Certified bond orders and spin correlations of a C₁₂H₁₀ hydrocarbon with two pentagons in the Hubbard model

The molecule is C₁₂H₁₀, with the SMILES C=C1C=C2C(=C)C(=C)C=C2C1=C. Its 12 carbons, numbered in that order, have one π orbital each, and the 13 bonds are 1–2–3–4–5–6, 7–8, 9–10–11–12, 2–11, 4–10, 5–7 and 7–9. The Hamiltonian is H = −t Σ hᵢⱼ + U Σ nᵢ↑nᵢ↓, where hᵢⱼ = Σσ (c†ᵢσ cⱼσ + h.c.) hops along a bond. Here t = 1 and U = 4, so energies are in units of t.

Consider the lowest state of this finite lattice model with 12 π electrons and total spin S = Sᶻ = 0, or the equal mixture if there are several. We bound its expectation values of 12 local operators X, such as h₅₆, n₁↑n₁↓ and S₅·S₆. A bond's order is ⟨hᵢⱼ⟩/2.

Bounds are rounded outwards (lower ones down, upper ones up, after a tiny safety margin that can shift even round values). Ratios and percentages come from the printed numbers.

The Hückel levels are −2.501, −1.861, −1.247, −1, −0.730, −0.254, 0.332, 0.445, 0.779, 1.802, 2.115 and 2.120, so 12 free electrons close a shell below a gap of 0.586. Atom by atom, the frontier orbitals are (0.46, 0.12, −0.34, −0.20, 0.09, 0.34, −0.12, −0.46, 0.34, 0.20, −0.09, −0.34) at −0.254 and (0.43, −0.14, −0.43, 0.29, 0.05, −0.16, −0.14, 0.43, −0.43, 0.29, 0.05, −0.16) at 0.332. A Lanczos vector of spin 0 over 853,776 determinants shows that the lowest singlet has ⟨H⟩ ≤ −7.0238, against −5.6125 for the best determinant found, a correlation energy of 1.4113. So that singlet's ⟨X⟩ lies between the least and greatest values over all moments that obey its ceiling on ⟨H⟩, make ⟨A†B⟩ a positive semidefinite matrix, and have ⟨A†Z⟩ = 0 for Z = Σnᵢ − 12 and the total Sᶻ and S⁺. They are also invariant under spin rotations and the symmetry (1↔8, 2↔7, 3↔9, 4↔10, 5↔11, 6↔12). A and B run over 1, cᵢσ, nᵢ, nᵢ↑nᵢ↓, cᵢ↑cᵢ↓ and the spins Sᵢ and the families below, together with adjoints, spin-rotated images and i ↔ j.

level | added | moments | ⟨H⟩ ≥ | room under the ceiling | room/correlation energy | seconds for all X
1 | nᵢ↓cᵢ↑ on the 12 atoms | 360 | −8.2437 | 1.2199 | 86% | 2.8
2 | Sᶻᵢcⱼ↑ + S⁻ᵢcⱼ↓ on the 13 bonds | 772 | −7.5220 | 0.4982 | 35% | 13
3 | c†ⱼ↓cᵢ↑cᵢ↓ on the 13 bonds; c†ᵢσ cⱼσ′ and cᵢσ cⱼσ′ on the 13 bonds | 1828 | −7.4189 | 0.3951 | 28% | 82
4 | stationarity conditions, ⟨[H, A†B]⟩ = 0, true of any eigenstate, for A and B of the form cᵢ↑ or nᵢ↓cᵢ↑ | 1907 | −7.4100 | 0.3862 | 27% | 110

Each end of each interval on ⟨X⟩ has its own verified certificate.

X | free electrons | level 1 | level 2 | level 3 | level 4 | symmetry-averaged trial state
h₁₂ | 1.585 | [−0.01, 1.84] | [0.41, 1.67] | [0.476, 1.625] | [0.618, 1.391] | 1.227
h₂₃ | 0.940 | [−0.12, 1.70] | [0.16, 1.47] | [0.255, 1.405] | [0.324, 1.266] | 0.704
h₂,₁₁ | 0.734 | [−0.20, 1.56] | [0.07, 1.29] | [0.152, 1.224] | [0.243, 1.088] | 0.601
h₃₄ | 1.437 | [−0.09, 1.78] | [0.30, 1.63] | [0.403, 1.575] | [0.484, 1.408] | 1.164
h₄₅ | 0.800 | [−0.18, 1.62] | [0.09, 1.37] | [0.174, 1.300] | [0.259, 1.173] | 0.642
h₅₆ | 1.660 | [0.01, 1.86] | [0.46, 1.71] | [0.539, 1.665] | [0.706, 1.409] | 1.254
h₅₆ − h₂,₁₁ | 0.926 | [−1.15, 1.72] | [−0.57, 1.40] | [−0.454, 1.311] | [−0.234, 1.084] | 0.653
n₁↑n₁↓ | 0.227 | [−0.01, 0.35] | [0.00, 0.24] | [0.001, 0.209] | [0.028, 0.145] | 0.071
n₄↑n₄↓ | 0.270 | [−0.01, 0.41] | [0.01, 0.30] | [0.023, 0.277] | [0.067, 0.225] | 0.121
S₁·S₃ | −0.0005 | [−0.74, 0.74] | [−0.59, 0.71] | [−0.435, 0.556] | [−0.409, 0.509] | 0.108
S₂·S₁₁ | −0.051 | [−0.70, 0.70] | [−0.49, 0.16] | [−0.425, 0.124] | [−0.393, 0.116] | −0.105
S₅·S₆ | −0.258 | [−0.74, 0.74] | [−0.66, −0.09] | [−0.636, −0.145] | [−0.584, −0.171] | −0.494

Level 3 proves that the interaction lowers ⟨n₁↑n₁↓⟩. Level 4 proves that the interaction lowers ⟨n₄↑n₄↓⟩. No level proves that bond 5–6 has a higher order than 2–11, that the interaction lowers ⟨S₅·S₆⟩ or that the spins on atoms 1 and 3 are ferromagnetically correlated, as in the trial state. Subtracting level 4's intervals of h₅₆ and h₂,₁₁ would give [−0.382, 1.166], 1.17 times as wide as bounding the difference itself. Stationarity narrows the intervals by 7% for S₂·S₁₁ up to 44% for n₁↑n₁↓.

A worse trial state raises the ceiling. At level 3 the interval for h₂,₁₁ then grows like this:

ceiling raised by | room | interval | width/√room
0 | 0.3951 | [0.152, 1.224] | 1.7
0.4 | 0.7951 | [−0.064, 1.427] | 1.7
1 | 1.3951 | [−0.296, 1.625] | 1.6
6 | 6.3951 | [−1.410, 2.001] | 1.3

From the first row to the third, the width goes as the room to the power 0.46, near the ½ expected if the least energy at fixed ⟨X⟩ is quadratic in ⟨X⟩.